One electron on the bare nuclei of C₄H₄O₃ (SMILES C=C(C=O)C(=O)O)

The 11 nuclei of C₄H₄O₃ are fixed by this idealized Z-matrix, in bohr and degrees:
C1
C2 C1 2.55
C3 C2 2.8 C1 119
O4 C3 2.3 C2 124 C1 0
C5 C2 2.8 C1 123 C3 180
O6 C5 2.3 C2 125 C1 180
O7 C5 2.55 C2 114 C1 0
H8 C1 2.05 C2 122 C3 180
H9 C1 2.05 C2 121 C3 0
H10 C3 2.1 C2 115 C1 180
H11 O7 1.85 C5 104 C2 180
One nonrelativistic electron in ℝ³ has H = −½Δ − Σ Zᵢ/rᵢ in atomic units. We enclose the deepest levels of this ion, C₄H₄O₃⁵¹⁺.

Bounds are rounded outwards (lower ones down, upper ones up). Percentages come from the printed numbers.

Near a nucleus Z, the other 10 attract by Φ + U₁ + U₂ + …, where the multipole Uₗ has the angular mean square (Mₗrˡ)²/(2l+1), so M₁ is the field. Its 1s level should be near e = −Z²/2 − Φ. Distances are shown rounded, but all sums use them unrounded.
C1: Φ = 6/2.55 + 6/4.61 + 8/5.33 + 6/4.70 + 8/6.82 + 8/5.23 + 2×1/2.05 + 1/6.43 + 1/7.05 ≈ 10.406, so e ≈ −28.406. The fields, 0.92 from C2, 0.29 from O7, 0.28 from C3, 0.28 from O4 and 6 more, combine to M₁ = 1.65; M₂ = 0.493 and M₃ = 0.199.
C2: Φ = 6/2.55 + 2×6/2.8 + 8/4.51 + 8/4.53 + 8/4.49 + 1/4.03 + 1/4.01 + 1/4.15 + 1/6.005 ≈ 12.866, so e ≈ −30.866. The fields, 0.92 from C1, 0.77 from C3, 0.77 from C5, 0.40 from O7 and 6 more, combine to M₁ = 0.252; M₂ = 0.614 and M₃ = 0.276.
C3: Φ = 6/4.61 + 6/2.8 + 8/2.3 + 6/4.80 + 8/5.47 + 8/7.04 + 1/6.52 + 1/5.01 + 1/2.1 + 1/8.29 ≈ 11.722, so e ≈ −29.722. The fields, 1.5 from O4, 0.77 from C2, 0.28 from C1, 0.27 from O6 and 6 more, combine to M₁ = 1.04; M₂ = 0.795 and M₃ = 0.356.
O4: Φ = 6/5.33 + 6/4.51 + 6/2.3 + 6/6.95 + 8/7.77 + 8/8.99 + 1/7.38 + 1/4.78 + 1/3.83 + 1/10.4 ≈ 8.550, so e ≈ −40.550. The fields, 1.1 from C3, 0.30 from C2, 0.21 from C1, 0.13 from O6 and 6 more, combine to M₁ = 1.97; M₂ = 0.586 and M₃ = 0.222.
C5: Φ = 6/4.70 + 6/2.8 + 6/4.80 + 8/6.95 + 8/2.3 + 8/2.55 + 1/5.20 + 1/6.57 + 1/5.03 + 1/3.49 ≈ 13.264, so e ≈ −31.264. The fields, 1.5 from O6, 1.2 from O7, 0.77 from C2, 0.27 from C1 and 6 more, combine to M₁ = 0.141; M₂ = 0.835 and M₃ = 0.458.
O6: Φ = 6/6.82 + 6/4.53 + 6/5.47 + 8/7.77 + 6/2.3 + 8/4.22 + 1/7.49 + 1/8.53 + 1/4.75 + 1/4.19 ≈ 9.536, so e ≈ −41.536. The fields, 1.1 from C5, 0.45 from O7, 0.29 from C2, 0.20 from C3 and 6 more, combine to M₁ = 2.13; M₂ = 0.610 and M₃ = 0.224.
O7: Φ = 6/5.23 + 6/4.49 + 6/7.04 + 8/8.99 + 6/2.55 + 8/4.22 + 1/4.67 + 1/7.28 + 1/7.56 + 1/1.85 ≈ 9.498, so e ≈ −41.498. The fields, 0.92 from C5, 0.45 from O6, 0.30 from C2, 0.29 from H11 and 6 more, combine to M₁ = 1.81; M₂ = 0.471 and M₃ = 0.191.

Cutting space into disjoint balls and their exterior, with Neumann conditions, lowers every level. For a nucleus alone in a ball of radius d, the slopes of hydrogen's regular s and p solutions at Zd give floors, in units of Z²: O (d = 0.9) has its first two levels above −0.501×64 and −0.167×64; C (d = 0.8) has its first two levels above −0.509×36 and −0.193×36; H (d = 0.5) has no level under −3.056. In C5's ball the others attract by at most Σ Z/(distance − 0.8) ≈ 6/3.90 + 6/2 + 6/4.000 + 8/6.15 + 8/1.5 + 8/1.75 + 1/4.40 + 1/5.77 + 1/4.23 + 1/2.69, which rounds up to 18.3. The exterior's potential is harmonic, so it is lowest on some ball's surface. For each ball, here are that attraction, the floors under its first two levels, and the floor under the potential on its surface.
ball | others | first | second | surface
C1 | 13.4 | −31.8 | −20.4 | −20.9
C2 | 17.1 | −35.5 | −24.1 | −24.6
C3 | 15.8 | −34.2 | −22.8 | −23.3
O4 | 11.4 | −43.5 | −22.1 | −20.3
C5 | 18.3 | −36.7 | −25.3 | −25.8
O6, O7 | 12.7 | −44.8 | −23.4 | −21.6
H11 (the worst H) | 14.1 | −17.2 | – | −16.1
So at most 7 levels lie under ρ = −25.8, set by C5's surface, and the ground energy is at least −44.8, against −1352 for the united atom.

With that count, Temple's lower bound lies about σ²/(−25.8 − e) under the energy of a trial function with variance σ². A plain 1s has σ² ≈ M₁²/Z² + 9M₂²/2Z⁴ + 45M₃²/Z⁶. The factor 1 + Σ Uₗ(1/(lZ²) + r/((l+1)Z)), over l ≤ L, cancels those multipoles and gains about 9M₁²/4Z⁴ + 15M₂²/2Z⁶ + 525M₃²/8Z⁸.
C1: σ² ≈ 1.65²/36 + 0.493²/288 + 0.199²/1037 ≈ 0.077, and with every remainder bounded it is at most 0.077, costing 0.077/2.61 = 0.030. Polarizing gains 0.0047 + 3.9×10⁻⁵ + 1.5×10⁻⁶, and leaves σ² ≤ 0.0016, 0.00028, 0.00022 for L = 1, 2, 3.
C2: σ² ≈ 0.252²/36 + 0.614²/288 + 0.276²/1037 ≈ 0.0031, and with every remainder bounded it is at most 0.0033, costing 0.0033/5.07 = 0.00065. Polarizing gains 0.00011 + 6.1×10⁻⁵ + 3.0×10⁻⁶, and leaves σ² ≤ 0.0015, 9.0×10⁻⁵, 6.1×10⁻⁶ for L = 1, 2, 3.
C3: σ² ≈ 1.04²/36 + 0.795²/288 + 0.356²/1037 ≈ 0.032, and with every remainder bounded it is at most 0.033, costing 0.033/3.92 = 0.0084. Polarizing gains 0.0019 + 0.00010 + 5.0×10⁻⁶, and leaves σ² ≤ 0.0025, 0.00024, 7.0×10⁻⁵ for L = 1, 2, 3.
O4: σ² ≈ 1.97²/64 + 0.586²/910 + 0.222²/5825 ≈ 0.061, and with every remainder bounded it is at most 0.061, costing 0.061/14.8 = 0.0041. Polarizing gains 0.0021 + 9.8×10⁻⁶ + 1.9×10⁻⁷, and leaves σ² ≤ 0.00057, 5.0×10⁻⁵, 3.7×10⁻⁵ for L = 1, 2, 3.
C5: σ² ≈ 0.141²/36 + 0.835²/288 + 0.458²/1037 ≈ 0.0032, and with every remainder bounded it is at most 0.0034, costing 0.0034/5.46 = 0.00062. Polarizing gains 3.5×10⁻⁵ + 0.00011 + 8.2×10⁻⁶, and leaves σ² ≤ 0.0028, 0.00028, 3.0×10⁻⁵ for L = 1, 2, 3.
O6: σ² ≈ 2.13²/64 + 0.610²/910 + 0.224²/5825 ≈ 0.071, and with every remainder bounded it is at most 0.072, costing 0.072/15.7 = 0.0046. Polarizing gains 0.0025 + 1.1×10⁻⁵ + 2.0×10⁻⁷, and leaves σ² ≤ 0.00065, 6.4×10⁻⁵, 5.1×10⁻⁵ for L = 1, 2, 3.
O7: σ² ≈ 1.81²/64 + 0.471²/910 + 0.191²/5825 ≈ 0.051, and with every remainder bounded it is at most 0.052, costing 0.052/15.7 = 0.0033. Polarizing gains 0.0018 + 6.3×10⁻⁶ + 1.4×10⁻⁷, and leaves σ² ≤ 0.00037, 3.6×10⁻⁵, 2.7×10⁻⁵ for L = 1, 2, 3.

Lehmann's method treats the 7 functions together: if (H−λ)(H−ρ) is negative on the span of m of them, m levels lie between λ and ρ. Terms between sites are bounded by Cauchy–Schwarz. This and Ritz's upper bounds take 0.9 s of interval arithmetic. The table has each level's enclosure without polarization, its widths before rounding as L grows, and the best enclosure.
level | near | L=0 | widths at L=1, 2, 3 | best | width/Φ
1 | O6 | [−41.5403, −41.5357] | 4×10⁻⁵, 4×10⁻⁶, 3×10⁻⁶ | [−41.538267, −41.538263] | 4×10⁻⁵%
2 | O7 | [−41.5013, −41.4979] | 2×10⁻⁵, 2×10⁻⁶, 1×10⁻⁶ | [−41.499754, −41.499751] | 3×10⁻⁵%
3 | O4 | [−40.5539, −40.5496] | 4×10⁻⁵, 3×10⁻⁶, 2×10⁻⁶ | [−40.551834, −40.551831] | 4×10⁻⁵%
4 | C5 | [−31.26472, −31.26410] | 0.0005, 5×10⁻⁵, 7×10⁻⁶ | [−31.264265, −31.264257] | 6×10⁻⁵%
5 | C2 | [−30.86668, −30.86604] | 0.0003, 2×10⁻⁵, 2×10⁻⁶ | [−30.866221, −30.866218] | 2×10⁻⁵%
6 | C3 | [−29.7302, −29.7216] | 0.0006, 6×10⁻⁵, 2×10⁻⁵ | [−29.72371, −29.72368] | 0.0003%
7 | C1 | [−28.436, −28.405] | 0.0006, 0.0001, 8×10⁻⁵ | [−28.41067, −28.41059] | 0.0008%

The O levels spread over at least 0.986, from O6 up to O4. The C levels spread over at least 2.85, from C5 up to C1. To more digits C1's e is in [−28.4058138, −28.4058137], so level 7 lies between 0.00477 and 0.00486 below it. The balls' −44.8 was 7.9% too low.